At which order in the interaction does each density-matrix bound fail? The benzenium ion (C₆H₇⁺), (8e, 9o)

The model geometry is C2v, with these bond lengths in Å: C1–C2, C1–C6 1.40; C2–C3, C5–C6 1.37; C3–C4, C4–C5 1.46; C1–H1 1.08; C2–H2, C6–H7 1.08; C3–H3, C5–H6 1.08; C4–H4, C4–H5 1.10. Angles: C5–C4–C3 116°, C2–C3–C4 121°, H4–C4–C3 110°, H3–C3–C4 118°, H2–C2–C3 121°. Dihedrals: C5–C4–C3–C2 0°, C1–C2–C3–C4 0°, H4–C4–C3–C2 about 126°, H3–C3–C4–C5 180°, H2–C2–C3–C4 180°, H1–C1–C2–C3 180°. H is the Coulomb Hamiltonian of 8 electrons in the 9 active orbitals of a ¹A₁ CASSCF/6-31G solution, with 17 inner orbitals (10 a₁, 1 b₁, 6 b₂) kept full. The orbitals listed are the canonical Hartree–Fock orbitals of this H. This finite model is defined by its integrals in double precision, and its lower bounds say nothing about the continuum.

Orbitals (C2v labels; main atomic weights):
1 (a₁): σ(C1–C2, C1–C6); C2/C6 2p 40%, C1 2s 26%, C1 2p 23%
2 (b₂): σ(C1–C2, C1–C6); C1 2p 50%, C2/C6 2p 38%
3 (b₁): π(C–C); C2/C6 2p 52%, C1 2p 32%
4 (a₂): π(C2–C3, C5–C6); C2/C6 2p 51%, C3/C5 2p 49%
5 (b₁): nonbonding; C3/C5 2p 56%, C1 2p 37%
6 (a₂): π*(C2–C3, C5–C6); C3/C5 2p 50%, C2/C6 2p 49%
7 (b₁): π*(C–C); C2/C6 2p 48%, C1 2p 32%
8 (a₁): σ*(C1–C2, C1–C6); C1 2s 35%, C2/C6 2p 30%, C2/C6 2s 18%
9 (b₂): σ*(C1–C2, C1–C6); C1 2p 44%, C2/C6 2p 30%

The determinant Φ with occupations |222200000⟩ lies at −230.9256 hartree. E is H's lowest singlet eigenvalue, in millihartree (mEh) from there, and −E will be called the correlation energy. Now let F be Φ's Fock operator and H(λ) = F + λ(H − F), with integrals again in double precision. E(λ) is its lowest singlet eigenvalue minus ⟨Φ|H(λ)|Φ⟩. How do the lower bounds on E(λ)/λ² depend on λ?

Energy bounds are rounded outwards (lower ones down, upper ones up). The gaps and percentages that follow come from the printed numbers.

⟨H⟩ is linear in the one- and two-electron density matrices (the moments), so its minimum under conditions that every state obeys is a lower bound, here certified in interval arithmetic. The minimizing moments are called the optimum. With annihilators a, occupations n = a†a and their total N, ⟨B†B⟩ ≥ 0 for any linear combination B of monomials aa (D), a†a† (Q) or a†a (G). For aaa (T1) or a†aa (T2), the three-electron terms cancel in ⟨B†B + BB†⟩ ≥ 0. The moments are spin-invariant, and obey the sum rules ⟨X(N − 8)⟩ = ⟨XS_z⟩ = 0 for X = 1 or a†a.

The orbital energies are −1055, −861, −650, −552, −149, 7, 206, 578, 636 mEh. As λ → 0, E/λ² tends to the MP2 energy. In it, moving electrons i,j → a,b gives −c(x² + y² − xy)/Δ, with the repulsion integrals x = (i,a|j,b) and y = (i,b|j,a), the rise Δ in orbital energies, and c = 1, 2 or 4 orderings of the indices. The largest terms are:
1,2 → 8,9: (1,8|2,9) = −86 and (1,9|2,8) = −53, so −4×(86² + 53² − 86×53)/3130 = −7.2
3,4 → 6,7: (3,6|4,7) = 51 and (3,7|4,6) = 39, so −4×(51² + 39² − 51×39)/1415 = −6.0
4,4 → 6,6: (4,6|4,6) = 81, so −81²/1118 = −5.9
3,4 → 5,6: (3,5|4,6) = −43 and (3,6|4,5) = −10, so −4×(43² + 10² − 43×10)/1060 = −5.7
2,3 → 7,9: (2,7|3,9) = 11 and (2,9|3,7) = 59, so −4×(11² + 59² − 11×59)/2353 = −5.0
2,2 → 9,9: (2,9|2,9) = 121, so −121²/2994 = −4.9
3,3 → 5,5: (3,5|3,5) = 70, so −70²/1002 = −4.9
From unrounded integrals, all terms add up to −79.69 (uncertified).

Bounds on E/λ², from above by the numerically exact full-CI state Ψ, with each gap as a share of that correlation energy. Pauli caps each spin orbital at one electron, and – was not solved. At λ = 2, the lowest state is no longer one that resembles Φ.
λ | weight of Φ | upper | D+Pauli | DQ | DG | DQG | DQG+T1 | DQG+T1+T2
1/32 | 0.99995 | −80.27 | −84421 (105071%) | −400 (398%) | −94.60 (18%) | −91.88 (14%) | −84.38 (5.1%) | –
1/16 | 0.99980 | −80.88 | −42604 (52576%) | −399 (393%) | −95.30 (18%) | −92.57 (14%) | −84.96 (5.0%) | –
1/8 | 0.9992 | −82.1313 | −21681 (26298%) | −398 (385%) | −96.81 (18%) | −94.02 (14%) | −86.19 (4.9%) | −82.1351 (0.0046%)
1/4 | 0.9965 | −84.8147 | −11191 (13095%) | −398 (369%) | −100.17 (18%) | −97.23 (15%) | −88.93 (4.9%) | −84.8328 (0.021%)
1/2 | 0.9835 | −91.0611 | −5903 (6382%) | −409 (349%) | −108.43 (19%) | −105.07 (15%) | −95.62 (5.0%) | −91.1612 (0.11%)
1 | 0.899 | −108.788 | −3223 (2863%) | −1082 (895%) | −133.9 (23%) | −129.6 (19%) | −116.89 (7.4%) | −109.635 (0.78%)
2 | 0.000 | −201.9 | −1879 (831%) | −1542 (664%) | −256.1 (27%) | −250.2 (24%) | −236.9 (17%) | −225.2 (12%)
−1/2 | 0.9903 | −71.8225 | −7789 (10745%) | −474 (560%) | −86.22 (20%) | −83.75 (17%) | −76.91 (7.1%) | −71.8999 (0.11%)
−1 | 0.967 | −66.185 | −4569 (6803%) | −1721 (2500%) | −82.53 (25%) | −80.52 (22%) | −73.14 (11%) | −66.620 (0.66%)
seconds at λ = 1 | – | – | 0.1 | 0.1 | 0.2 | 0.2 | 0.6 | 4.1

If a gap in E goes as λᵖ, then doubling λ multiplies the gap in E/λ² by 2ᵖ⁻².
conditions | λ | p
D+Pauli | 1/32 to 1/16 | 2 + log₂(42523.12/84340.73) = 1.0
DQ | 1/32 to 1/16 | 2 + log₂(318.12/319.73) = 2.0
DG | 1/32 to 1/16 | 2 + log₂(14.42/14.33) = 2.0
DQG | 1/32 to 1/16 | 2 + log₂(11.69/11.61) = 2.0
DQG+T1 | 1/32 to 1/16 | 2 + log₂(4.08/4.11) = 2.0
DQG+T1+T2 | 1/8 to 1/4 | 2 + log₂(0.0181/0.0038) = 4.3
To judge by these couplings: D+Pauli fails already at first order; DQ, DG, DQG and DQG+T1 get the second-order (MP2) term wrong; DQG+T1+T2 has an error that falls much faster than λ².

An eigenvalue is the least value of a condition's mean square over B with coefficients of norm 1. These are uncertified, like the moments below (– if above −10⁻⁵).
λ | 1/8 | 1/4 | 1/2 | 1 | 2 | −1/2 | −1
G at the DQ optimum | −0.014 | −0.057 | −0.23 | −2.4 | −3.0 | −0.23 | −2.7
T1 at the DQG optimum | −0.00015 | −0.00062 | −0.0029 | −0.015 | −0.11 | −0.0017 | −0.0058
T2 at the DQG optimum | −0.00023 | −0.00098 | −0.0045 | −0.023 | −0.16 | −0.0027 | −0.0091

At λ = 1/4, the DQ optimum violates G, for example on orbitals 5 [nonbonding] and 6 [π*(C2–C3, C5–C6)]. Take B₁ = a†₅↑a₆↑ and B₂ = a†₆↓a₅↓.
rounded mean of | Ψ | DQ
B₁†B₁ = (1−n₅↑)n₆↑ = n₆↑ − n₅↑n₆↑ | 0.001 | −0.001
B₂†B₂ = n₅↓(1−n₆↓) = n₅↓ − n₅↓n₆↓ | 0.001 | −0.001
B₁†B₂ = a†₆↑a₅↑a†₆↓a₅↓ = a†₆↑a†₆↓a₅↓a₅↑ | 0.001 | 0.004
The last column's −0.001 for B₁ is already impossible, and the cross term makes it worse. For B = B₁ − B₂, ⟨B†B⟩ = −0.001 − 0.001 − 2×0.004 = −0.010, against 0.000 in Ψ.

At λ = 1/4, the DQG optimum violates T1, for example on orbitals 3 [π(C–C)], 4 [π(C2–C3, C5–C6)] and 5 [nonbonding]. Take B₁ = a₅↑a₄↓a₄↑ and B₂ = a₅↑a₃↓a₃↑ (braces are anticommutators).
rounded mean of | Ψ | DQG
{B₁†, B₁} = n₄↑n₄↓n₅↑ + (1−n₄↑)(1−n₄↓)(1−n₅↑) = 1 − n₄↑ − n₄↓ − n₅↑ + n₄↑n₄↓ + n₄↑n₅↑ + n₄↓n₅↑ | 0.00098 | 0.00068
{B₂†, B₂} = n₃↑n₃↓n₅↑ + (1−n₃↑)(1−n₃↓)(1−n₅↑) | 0.00070 | 0.00013
{B₁†, B₂} = [n₅↑ + (1−n₅↑)]a†₄↑a†₄↓a₃↓a₃↑ = a†₄↑a†₄↓a₃↓a₃↑ | 0.00064 | 0.00051
In the last column the cross term's size exceeds the Cauchy–Schwarz limit √(0.00068×0.00013) = 0.00030. For B = B₁ − 2B₂, ⟨B†B + BB†⟩ = 0.00068 + 4×0.00013 − 4×0.00051 = −0.00084, against 0.00122 in Ψ.

At λ = 1/4, the DQG optimum violates T2, for example on orbitals 3 [π(C–C)], 4 [π(C2–C3, C5–C6)] and 5 [nonbonding]. Take B₁ = a†₅↓a₄↓a₃↑ and B₂ = a†₄↑a₅↑a₃↑.
rounded mean of | Ψ | DQG
{B₁†, B₁} = n₃↑n₄↓(1−n₅↓) + (1−n₃↑)(1−n₄↓)n₅↓ = n₅↓ + n₃↑n₄↓ − n₃↑n₅↓ − n₄↓n₅↓ | 0.99740 | 0.99825
{B₂†, B₂} = n₃↑(1−n₄↑)n₅↑ + (1−n₃↑)n₄↑(1−n₅↑) | 0.00105 | 0.00035
{B₁†, B₂} = [n₃↑ + (1−n₃↑)]a†₄↑a†₄↓a₅↓a₅↑ = a†₄↑a†₄↓a₅↓a₅↑ | −0.02057 | −0.02332
In the last column the cross term's size exceeds the Cauchy–Schwarz limit √(0.99825×0.00035) = 0.01869. For B = B₁ + 31B₂, ⟨B†B + BB†⟩ = 0.99825 + 961×0.00035 − 62×0.02332 = −0.11124, against 0.73111 in Ψ.

At λ = 2, the DQ optimum violates G, for example on orbitals 2 [σ(C1–C2, C1–C6)] and 6 [π*(C2–C3, C5–C6)]. For B = a†₂↑a₆↑, B†B = (1−n₂↑)n₆↑ = n₆↑ − n₂↑n₆↑ has the mean 0.297 in Ψ, but −0.997 in that optimum.

At λ = −1, the DG optimum violates Q, for example on orbitals 2 [σ(C1–C2, C1–C6)], 6 [π*(C2–C3, C5–C6)] and 9 [σ*(C1–C2, C1–C6)]. Take B₁ = a†₉↑a†₉↓, B₂ = a†₆↑a†₆↓ and B₃ = a†₂↑a†₂↓.
rounded mean of | Ψ | DG
B₁†B₁ = (1−n₉↑)(1−n₉↓) = 1 − n₉↑ − n₉↓ + n₉↑n₉↓ | 0.9922 | 0.9910
B₂†B₂ = (1−n₆↑)(1−n₆↓) = 1 − n₆↑ − n₆↓ + n₆↑n₆↓ | 0.9900 | 0.9846
B₃†B₃ = (1−n₂↑)(1−n₂↓) = 1 − n₂↑ − n₂↓ + n₂↑n₂↓ | 0.0017 | 0.0022
B₁†B₂ = a₉↓a₉↑a†₆↑a†₆↓ = a†₆↑a†₆↓a₉↓a₉↑ | 0.0006 | 0.0026
B₁†B₃ = a₉↓a₉↑a†₂↑a†₂↓ = a†₂↑a†₂↓a₉↓a₉↑ | 0.0344 | 0.0494
B₂†B₃ = a₆↓a₆↑a†₂↑a†₂↓ = a†₂↑a†₂↓a₆↓a₆↑ | 0.0068 | 0.0315
For B = B₁ + B₂ − 19B₃, the last column gives ⟨B†B⟩ = 0.9910 + 0.9846 + 361×0.0022 + 2×0.0026 − 38×0.0494 − 38×0.0315 = −0.2992, against 1.0315 in Ψ.

The DQ gap is 39 times the DG gap with repulsion (λ = 1), and 101 times it with attraction (λ = −1).